Cutting planes from counting electrons and coupling spins: H₆⁻ on a cubic lattice with spacing 2.20 Å

H₆⁻, on the sites (0,0,2), (0,0,3), (0,1,0), (0,1,1), (0,1,2), (1,1,2) of a cubic lattice with spacing 2.20 Å. We keep all 7 electrons, in 6 atom-centred combinations of ROHF/STO-6G orbitals of the doublet. They are 1 = s(H1), 2 = s(H2), 3 = s(H3), 4 = s(H4), 5 = s(H5), 6 = s(H6).

H = Σ h_pq E_pq + ½ Σ (pq|rs)(E_pq E_rs − δ_qr E_ps), where E_pq = a_p†a_q + b_p†b_q, and a and b annihilate up and down electrons. Our bounds are for this finite model, defined by these rounded integrals, with h_pq = h_qp, (pq|rs) = (qp|rs) = (rs|pq) and all others zero. All energies are in millihartree.
h11 = −1394, h22 = −1201, h33 = −1119, h44 = −1394, h55 = −1473, h66 = −1294, h12 = −39, h14 = −5, h15 = −39, h16 = −5, h24 = 1, h25 = −5, h26 = −1, h34 = −37, h35 = 2, h45 = −38, h46 = −5, h56 = −39
(11|11) = 781, (11|22) = 239, (11|33) = 108, (11|44) = 170, (11|55) = 239, (11|66) = 170, (22|22) = 778, (22|33) = 76, (22|44) = 107, (22|55) = 170, (22|66) = 139, (33|33) = 778, (33|44) = 239, (33|55) = 120, (33|66) = 107, (44|44) = 781, (44|55) = 240, (44|66) = 170, (55|55) = 784, (55|66) = 239, (66|66) = 778
(12|12) = 1, (15|15) = 1, (34|34) = 1, (45|45) = 1, (56|56) = 1
(11|12) = −7, (11|13) = 1, (11|14) = −1, (11|15) = −6, (11|16) = −2, (11|25) = 1, (11|45) = 1, (11|56) = 1, (22|12) = −5, (22|15) = 1, (22|25) = −2, (33|34) = −5, (33|45) = −1, (44|14) = −2, (44|15) = 1, (44|34) = −6, (44|45) = −5, (44|46) = −1, (44|56) = 1, (55|12) = 1, (55|14) = 1, (55|15) = −6, (55|16) = 1, (55|25) = −1, (55|34) = −1, (55|35) = 1, (55|45) = −6, (55|46) = 1, (55|56) = −6, (66|15) = 1, (66|16) = −1, (66|26) = −1, (66|45) = 1, (66|46) = −1, (66|56) = −6

How far can a lower bound on the energy E of the lowest doublet be raised by linear inequalities that can be derived by hand, with no new matrix conditions? The variational 2-RDM (two-electron reduced density matrix) lower bound, or bootstrap, is a semidefinite program. Its unknowns are the one- and two-body moments (expectation values), and it minimizes ⟨H⟩ under conditions that the true state meets. The moments that it finds, the minimizer, need not be those of any state. They can be taken real, and averaged over spin rotations. For an open shell, averaging over rotations makes the program smaller but the bound weaker. We start with the sum rules ⟨N⟩ = 7, ⟨E_pq N⟩ = 7⟨E_pq⟩ and ⟨S²⟩ = ¾, and with ⟨O†O⟩ ≥ 0 for every O that removes two electrons (the P condition), adds two (Q) or moves one (G). At each step we try several further conditions, and keep the cheapest that gains at least nine tenths as much as the best.

For orbital 1, say, n1 = E11, q1 = n1 − 1, S1 is its spin, and s1 projects on single occupation. A configuration lists the number of electrons in each orbital. The upper bound comes from a trial state, here the lowest doublet eigenvector, at −5156.948. Its main configurations, with their weights rounded down, are 111121 31.7%, 111211 19.5%, 211111 15.6%, 111112 12.1%, 112111 10.2%, 121111 4.8%. Numbers are computed in floating point unless they are called proved. Proved bounds are rounded outwards. Unproved energies and gains can be off by 1 in their last digit, as we round them so that they add up. Working uses the printed numbers, an expectation value given without working uses the unrounded moments, and a 0 may be a small number rounded.

Step 1. P, Q and G give −5202.080, which leaves a gap of 45.132. We show a few of the moments, rounded, in units of 10⁻³. We mostly pick ones that differ a lot from the trial state's, or that a test below depends on.
moment | meaning | trial state | minimizer
q2 | excess electrons in s(H2) | 59 | 162
q3 | excess electrons in s(H3) | 121 | 183
q2q4 | excess electrons in s(H2) times excess electrons in s(H4) | 1 | 101
q3q4 | excess electrons in s(H3) times excess electrons in s(H4) | −24 | −86
S2·S5 | spin correlation of s(H2) and s(H5) | −105 | 44
S5·S6 | spin correlation of s(H5) and s(H6) | −49 | −339
E21 | an electron from s(H1) to s(H2) | 345 | 393
Against the trial state, the minimizer changes the terms of H that move no electrons by −37.96. Among the others, it saves most on moving an electron from s(H1) to s(H2) (−6.62), then an electron from s(H5) to s(H6) (−4.88), then an electron from s(H3) to s(H4) (−4.12).

To find the numbered tests, we scan thousands of simple inequalities at the minimizer, and pick a few that it breaks, favouring short ones with a large estimated gain. For contrast, we sometimes add one that it meets.

(1) Let F be the part of H on s(H1), s(H2) and s(H4), with the mean field of electrons outside (1 in orbital 3, 1 in orbital 5, 1 in orbital 6), which makes h11 = −877.5, h22 = −816, h44 = −746, h12 = −38, h14 = −4 and h24 = 1.
Diagonalizing it for each number of electrons and spin that can occur there, and rounding down to eighths, shows that F is at least: (0, 0) 0, (1, ½) −895.75, (2, 0) −1492.625, (2, 1) −1492.625, (3, ½) −1936.625, (3, 3/2) −1924.5, (4, 0) −1665.5, (4, 1) −1664.75, (5, ½) −1224.375, (6, 0) −477.
With X = n1 + n2 + n4 − 4, it follows that F ≥ L = −1665.625 + 356 X + 85 X². This is a subsystem constraint.
As plain numbers, the minimizer has ⟨F⟩ = −1783.7, ⟨X⟩ = −0.4617 and ⟨X²⟩ = 0.5787, so ⟨F − L⟩ = −1783.7 + 1665.625 − 356(−0.4617) − 85(0.5787) ≈ −2.9, which is impossible. The trial state gives 21.94. Mixing in 2.9/24.84 ≈ 12% of the trial state would repair it, so alone it can close at most that much of the gap.

(2) X = q3 + q4, the electrons in s(H3) and s(H4) less 2, takes integer values, so X² ≥ X.
⟨X⟩ = ⟨q3 + q4⟩ = 183 + 196 = 379
⟨X²⟩ = ⟨2 − s3 − s4 + 2 q3q4⟩ = 2000 − 810 − 786 + 2(−86) = 232
⟨½X(X − 1)⟩ = ½(232) − ½(379) = −73.5, which is impossible. The trial state gives 1.3.

(3) Let T = S4 + S5, the spin of s(H4) and s(H5), and R = S − T. They must couple to spin ½, so T·S = ½(S² + T² − R²) is 0 if T² = 0, and otherwise has these ranges: T² = ¾, −¼ to ¾; T² = 2, −½ to 1. So T² + 3 T·S ≥ 0.
⟨T²⟩ = ⟨¾ s4 + ¾ s5 + 2 S4·S5⟩ = ¾(786) + ¾(803) + 2(−231) ≈ 730
⟨T·R⟩ = ⟨S1·S4 + S2·S4 + S3·S4 + S4·S6 + S1·S5 + S2·S5 + S3·S5 + S5·S6⟩ = 16 + (−37) + (−365) + 51 + (−198) + 44 + (−56) + (−339) = −884
With T·S = T² + T·R, ⟨T² + 3 T·S⟩ = ⟨4 T² + 3 T·R⟩ = 4(730) + 3(−884) = 268, so it holds. The trial state gives 1009.

A condition's cost is its number of Lagrange multipliers: one for an equation or inequality, and r(r + 1)/2 for each spin block with r rows, which makes 2034 for P, Q and G. Its gain is the rise in the bound when we add it and solve again.
condition | cost | gain
(1) alone | 1 | 0.162
(2) alone | 1 | 8.506
(2) for every choice of orbitals | 15 | 14.315
(3) for every choice of orbitals | 15 | 0.000
We keep (2) for every choice of orbitals, and the gap falls to 30.817.

Step 2.
moment | meaning | trial state | minimizer
q1 | excess electrons in s(H1) | 158 | 186
q2 | excess electrons in s(H2) | 59 | 145
S1·S2 | spin correlation of s(H1) and s(H2) | −568 | −335
S5·S6 | spin correlation of s(H5) and s(H6) | −49 | −251
E21 | an electron from s(H1) to s(H2) | 345 | 394

(4) Let F be the part of H on s(H1) and s(H2), with the mean field of electrons outside (1 in orbital 3, 1 in orbital 4, 1 in orbital 5, 1 in orbital 6), which makes h11 = −707.5, h22 = −709 and h12 = −38.
Diagonalizing it for each number of electrons and spin that can occur there shows that F is at least: (0, 0) 0, (1, ½) −746.375, (2, 0) −1190.5, (2, 1) −1178.5, (3, ½) −918.375, (4, 0) −320.
With X = n1 + n2 − 2 and T = S1 + S2, it follows that F ≥ L = −1192 + 100 X + 168 X² + 6 T².
As plain numbers, the minimizer has ⟨F⟩ = −1106.98, ⟨X⟩ = 0.3315, ⟨X²⟩ = 0.3315 and ⟨T²⟩ = 0.5676, so ⟨F − L⟩ = −1106.98 + 1192 − 100(0.3315) − 168(0.3315) − 6(0.5676) ≈ −7.23, which is impossible. The trial state gives 4.34. So alone it can close at most 7.23/11.57 ≈ 62% of the gap.

(5) X = q1 + q2 + q3, the electrons in s(H1), s(H2) and s(H3) less 3, takes integer values, so X² ≥ X.
⟨X⟩ = ⟨q1 + q2 + q3⟩ = 186 + 145 + 152 = 483
⟨X²⟩ = ⟨3 − s1 − s2 − s3 + 2 q1q2 + 2 q1q3 + 2 q2q3⟩ = 3000 − 801 − 848 − 840 + 2(−10) + 2(−11) + 2(−7) = 455
⟨½X(X − 1)⟩ = ½(455) − ½(483) = −14, which is impossible. The trial state gives 9.2. So alone it can close at most 14/23.2 ≈ 60% of the gap.

condition | cost | gain
(4) alone | 1 | 3.328
(5) alone | 1 | 0.595
(1) alone | 1 | 0.000
(4) and (5) | 2 | 4.227
(3) for every choice of orbitals | 15 | 0.000
(5) for every choice of orbitals | 20 | 0.848
We keep (4) and (5), and the gap falls to 26.590.

Step 3.
moment | meaning | trial state | minimizer
q2 | excess electrons in s(H2) | 59 | 132
q3 | excess electrons in s(H3) | 121 | 160
S1·S2 | spin correlation of s(H1) and s(H2) | −568 | −364
S5·S6 | spin correlation of s(H5) and s(H6) | −49 | −232
E51 | an electron from s(H1) to s(H5) | 312 | 396

(6) X = q2 + q3 + q6, the electrons in s(H2), s(H3) and s(H6) less 3, takes integer values, so X² ≥ X.
⟨X⟩ = ⟨q2 + q3 + q6⟩ = 132 + 160 + 106 = 398
⟨X²⟩ = ⟨3 − s2 − s3 − s6 + 2 q2q3 + 2 q2q6 + 2 q3q6⟩ = 3000 − 862 − 833 − 890 + 2(−7) + 2(−5) + 2(−6) = 379
⟨½X(X − 1)⟩ = ½(379) − ½(398) = −9.5, which is impossible. The trial state gives 17.8. So alone it can close at most 9.5/27.3 ≈ 35% of the gap.

(7) Let F be the part of H on s(H3) and s(H4), with the mean field of electrons outside (1 in orbital 1, 1 in orbital 2, 1 in orbital 5, 1 in orbital 6), which makes h33 = −708, h44 = −707.5 and h34 = −38.
Diagonalizing it for each number of electrons and spin that can occur there shows that F is at least: (0, 0) 0, (1, ½) −745.875, (2, 0) −1189.25, (2, 1) −1177.5, (3, ½) −915.875, (4, 0) −318.
With X = n3 + n4 − 2 and T = S3 + S4, it follows that F ≥ L = −1190 + 102 X + 167 X² + 6 T².
As plain numbers, the minimizer has ⟨F⟩ = −1101.04, ⟨X⟩ = 0.3469, ⟨X²⟩ = 0.3469 and ⟨T²⟩ = 0.5215, so ⟨F − L⟩ = −1101.04 + 1190 − 102(0.3469) − 167(0.3469) − 6(0.5215) ≈ −7.49, which is impossible. The trial state gives 3.59. So alone it can close at most 7.49/11.08 ≈ 68% of the gap.

condition | cost | gain
(6) alone | 1 | 0.237
(7) alone | 1 | 2.606
(1) alone | 1 | 0.000
(3) for every choice of orbitals | 15 | 0.000
(6) for every choice of orbitals | 20 | 0.251
We keep (7) alone, and the gap falls to 23.984.

Step 4.
moment | meaning | trial state | minimizer
q3 | excess electrons in s(H3) | 121 | 170
s5 | s(H5) singly occupied | 645 | 717
S1·S2 | spin correlation of s(H1) and s(H2) | −568 | −352
S5·S6 | spin correlation of s(H5) and s(H6) | −49 | −215
E51 | an electron from s(H1) to s(H5) | 312 | 392
Against the trial state, the minimizer changes the terms of H that move no electrons by +2.13. Among the others, it saves most on moving an electron from s(H1) to s(H5) (−6.84), then an electron from s(H3) to s(H4) (−6.74), then an electron from s(H1) to s(H2) (−6.09).

(8) Let F be the part of H on s(H3), s(H4) and s(H5), with the mean field of electrons outside (1 in orbital 1, 1 in orbital 2, 1 in orbital 6), which makes h33 = −828, h44 = −947, h55 = −826, h34 = −37, h35 = 2 and h45 = −36.
Diagonalizing it for each number of electrons and spin that can occur there shows that F is at least: (0, 0) 0, (1, ½) −966, (2, 0) −1595.875, (2, 1) −1588.875, (3, ½) −2021, (3, 3/2) −2004, (4, 0) −1771.5, (4, 1) −1758.125, (5, ½) −1290.125, (6, 0) −467.
With X = n3 + n4 + n5 − 4 and T = S3 + S4 + S5, it follows that F ≥ L = −1773.5 + 365 X + 112 X² + 6 T².
As plain numbers, the minimizer has ⟨F⟩ = −1878.21, ⟨X⟩ = −0.4211, ⟨X²⟩ = 0.445 and ⟨T²⟩ = 0.5214, so ⟨F − L⟩ = −1878.21 + 1773.5 − 365(−0.4211) − 112(0.445) − 6(0.5214) ≈ −3.98, which is impossible. The trial state gives 9.74. So alone it can close at most 3.98/13.72 ≈ 29% of the gap.

condition | cost | gain
(8) alone | 1 | 0.463
(6) alone | 1 | 0.250
(6) for every choice of orbitals | 20 | 0.269
We keep (8) alone, and the gap falls to 23.521.

One more scan finds no promising inequality that differs much from the earlier tests, so we stop.

Erdahl's T1 condition is ⟨O†O + OO†⟩ ≥ 0 for any sum O of products of three annihilators. The three-body terms cancel. T2 is like T1, but for products of a creator followed by two annihilators. T2′ extends T2 by letting each of its two squares add its own single annihilators, on any of the same orbitals, to O.
These four additions cost 19, and close 48% of the gap. Leaving out each addition in turn would lose 18.202, 3.087, 2.036 and 0.463. For comparison, P, Q and G would leave 7.177 with all of T1 at a cost of 2695, or 11.238 with all of T2′ at a cost of 30201. On top of all of T2′, our inequalities would still gain 8.967, so it doesn't imply them all.

For the member of the multiplet with Sz = S, which S₊ annihilates, instead of the average over rotations, P, Q and G alone would cost 5772 and leave an energy gap of 40.070.

For the conditions that we kept, the Lagrange multipliers write H as a constant plus terms with nonnegative expectation values (a sum-of-squares certificate, too long to print). Rounding them and the trial state, checking in exact arithmetic and rounding the result outwards proves −5180.470 ≤ E ≤ −5156.947.
Evaluating the certificate in the trial state shows where the remaining gap is, rounded so as to add up: 6.871 in P, 2.183 in Q, 6.662 in G, 1.250 in (2) for every choice of orbitals, 3.000 in (4) and (5), 1.447 in (7) and 2.108 in (8).